Thermal correlation of the spin-½ Heisenberg antiferromagnet on the three-leg ladder at T = 5

The infinite three-leg ladder has sites A, B and C in each cell (x). The bonds are A–A(1), A–B, B–B(1), B–C, C–C(1) and their translates, where a bare letter means cell 0. Each site has Pauli matrices σ = (X, Y, Z), and H is the sum of σᵢ·σⱼ over bonds. Bound ⟨Z₁Z₂⟩, where spin 1 is on A and spin 2 is on A(1), in any equilibrium state at temperature T = 5 that has all of H's symmetries.

Bounds are rounded outwards (lower ones down, upper ones up), unless marked "about". Gaps come from the printed numbers.

In equilibrium no local operator a can lower the free energy, which gives the energy–entropy balance ⟨a†[H,a]⟩/T ≥ ⟨a†a⟩ ln(⟨a†a⟩/⟨aa†⟩). The right side is convex, and so at least its tangent (1 + t)⟨a†a⟩ − c⟨aa†⟩ whenever c ≥ eᵗ.

Number the nearby sites 3 = A(−1), 4 = B, 5 = A(2), 6 = B(1). Then [H, Z₁] = −2iY₁X₂ − 2iY₁X₃ + 2iX₁Y₂ + 2iX₁Y₃ − 2iY₁X₄ + 2iX₁Y₄, and so on. Symmetry, with complex conjugation, reduces the averages needed below to m₁ = ⟨Z₁Z₂⟩, m₂ = ⟨Z₁Z₄⟩, m₃ = ⟨Z₂Z₃⟩ and m₄ = ⟨Z₂Z₄⟩. Each inequality is scaled to whole numbers.

For a lower bound:
a = X₂ − X₁ − iY₁Z₂ + iZ₁Y₂ has ⟨a†a⟩ = 4 − 12m₁, ⟨aa†⟩ = 4 + 4m₁ and ⟨a†[H,a]⟩ = 16 − 72m₁ − 24m₂ + 24m₃ + 24m₄, and with t = 3/2, c = 9/2 gives 7 + 21m₁ − 3m₂ + 3m₃ + 3m₄ ≥ 0.
The positive operator (1 + X₂X₄)(1 + X₁X₄) gives 1 + m₁ + m₂ + m₄ ≥ 0.
The positive operator (1 − X₂X₄)(1 − Y₂Y₄) gives 1 − 3m₄ ≥ 0.
The positive operator (1 − X₂X₃)(1 − Y₂Y₃) gives 1 − 3m₃ ≥ 0.
Added with weights 1, 3, 2, 1, these make 13 + 24m₁ ≥ 0. So m₁ ≥ −13/24, about −0.542.

For an upper bound:
a = X₁X₂ + Y₁Y₂ + Z₁Z₂ has ⟨a†a⟩ = 3 − 6m₁, ⟨aa†⟩ = 3 − 6m₁ and ⟨a†[H,a]⟩ = −24m₁ − 24m₂ + 24m₃ + 24m₄, and with t = 0, c = 1 gives −m₁ − m₂ + m₃ + m₄ ≥ 0.
a = X₂ − X₁ + iY₁Z₂ − iZ₁Y₂ has ⟨a†a⟩ = 4 + 4m₁, ⟨aa†⟩ = 4 − 12m₁ and ⟨a†[H,a]⟩ = −16 − 40m₁ − 24m₂ − 8m₃ − 8m₄, and with t = 1/2, c = 5/3 gives −19 − 255m₁ − 36m₂ − 12m₃ − 12m₄ ≥ 0.
Added with weights 10, 1, these make −19 − 265m₁ − 46m₂ − 2m₃ − 2m₄ ≥ 0. As no m exceeds 1 in size, m₁ ≤ 31/265, about 0.117.

Imposing this for every a on k connected sites, at 12 equally spaced t up to ±1.375, with stationarity and positive density matrices on k + 1 sites, is a semidefinite program. Gaps are relative to the size of a 14-site cluster's uncertified −0.22.
k | shapes of k sites | unknown averages | m₁ ≥ | m₁ ≤ | gap | time
1 | 2 | 3 | −1.000 | 0.334 | 606% | 0.1 s
2 | 3 | 7 | −0.510 | −0.012 | 226% | 0.3 s
3 | 5 | 52 | −0.398 | −0.082 | 144% | 3 s

At k = 3, the range is [−0.667, 0.334] without the balance inequalities, [−0.667, −0.043] with only the negative t, [−0.398, −0.071] with only the positive t, and [−0.443, −0.078] with four t up to ±1.125. Leaving out stationarity gives [−0.403, −0.081]. At other temperatures, with the t spaced to suit, it is [−0.063, −0.044] at T = 20, [−0.159, −0.072] at T = 10, [−0.614, −0.056] at T = 5/2 and [−0.662, −0.010] at T = 5/4.